Exact dimer ground states of a spin-½ chain with two dimers and a lone spin per cell

Each cell n ∈ ℤ has spins aₙ, bₙ, cₙ, dₙ and fₙ of length ½ (ħ = 1), in that order. With Tₙ = aₙ + bₙ and Uₙ = cₙ + dₙ,

H = D + λV, D = Σₙ [0.5 Tₙ² + 0.5 Uₙ²], V = Σₙ [dₙ·Tₙ₊₁ + fₙ·Tₙ₊₁ + cₙ·Tₙ + aₙ·Uₙ + fₙ·Uₙ].

Singlets on these dimers have energy 0. Bracket the range −λ₋ ≤ λ ≤ λ₊ in which no state is lower.

Bounds are rounded outwards (lower ones down, upper ones up). Percentages come from the printed bounds.

If C is a spin, or a sum of spins, outside a dimer of total spin T, and has length at most ℓ, then −r T²/2 ≤ C·T ≤ ℓ T²/2, with r = 1 for ℓ = ½ and ℓ + 1 otherwise, the triplet being the worst case. H ≥ 0 as long as each dimer's term in D pays for its terms in λV.

For λ > 0, the terms of V, grouped by dimer, obey (dₙ₋₁ + fₙ₋₁ + cₙ)·Tₙ ≥ −(5/2) Tₙ²/2 and (aₙ + fₙ)·Uₙ ≥ −2 Uₙ²/2, so λ₊ ≥ 2/5. H is also the sum of the translates of

0.06 T₁² + 0.44 T₂² + 0.5 U₁² + λ[d₁·T₂ + f₁·T₂ + 0.38 c₁·T₁ + 0.62 c₂·T₂ + a₁·U₁ + f₁·U₁],

which on a₁…c₂ first turns negative at |λ| = 0.4668 for total spin 0, 0.4668 for 1, 0.7709 for 2 and 6.4435 for 3 (and no sooner for any other), so λ₊ ≥ 0.466.

Any state with ⟨λV⟩ < 0 wins once |λ| > ⟨D⟩/|⟨V⟩|. Trial states that gained little or nothing are left out. As a product state that repeats every two cells, couple a₁ with b₁ to a singlet, so that ⟨a₁·b₁⟩ = −3/4; likewise c₁ with d₁; likewise f₁ with b₂; likewise a₂ with c₂; likewise d₂ with f₂. Per cell this has ⟨D⟩ = 3/4 and ⟨V⟩ = −3/2, so λ₊ ≤ 1/2. The best state of a finite run, with singlets and unpolarized lone spins elsewhere, gives λ₊ ≤ 0.4744 on c₁…f₂ (total spin 0), 0.4728 on a₁…f₂ (0) and 0.4727 on f₁…f₃ (½). The shares printed above for a₁…c₂ are rounded, so its optimized bound below is higher. Sharing each term among its copies in a cluster, equally or optimally, gives these lower bounds on λ₊:

best cluster tried of each length | equal shares | optimized | short of 0.4727 by | time
a₁…b₂ | 0.400 | 0.458 | 3.1% | 0.04 s
a₁…c₂ | 0.300 | 0.4669 | 1.2% | 0.06 s
d₁…b₃ | 0.381 | 0.4694 | 0.70% | 0.08 s
d₁…c₃ | 0.449 | 0.4695 | 0.68% | 0.1 s
c₁…c₃ | 0.383 | 0.4695 | 0.68% | 0.9 s
a₁…b₃ | 0.383 | 0.4706 | 0.44% | 5 s

So 0.4706 ≤ λ₊ ≤ 0.4727. The lower bound comes from the row a₁…b₃, and the upper from the finite run f₁…f₃, by separate certificates that are not printed.

For λ < 0, the terms of −V, grouped by dimer, obey −(dₙ₋₁ + fₙ₋₁ + cₙ)·Tₙ ≥ −(3/2) Tₙ²/2 and −(aₙ + fₙ)·Uₙ ≥ −Uₙ²/2, so λ₋ ≥ 2/3. H is also the sum of the translates of

0.5 T₂² + 0.25 U₁² + 0.25 U₂² + λ[d₁·T₂ + f₁·T₂ + c₂·T₂ + a₂·U₂ + f₁·U₁],

which on c₁…d₂ first turns negative at |λ| = 1.3245 for total spin ½, 0.8056 for 3/2, 0.8000 for 5/2 and 0.8000 for 7/2, so λ₋ ≥ 0.8.

As a product state that repeats every cell, point a₁, b₁, c₁, d₁, f₁ up. Per cell this has ⟨D⟩ = 2 and ⟨V⟩ = 5/2, so λ₋ ≤ 4/5. So λ₋ = 4/5 exactly.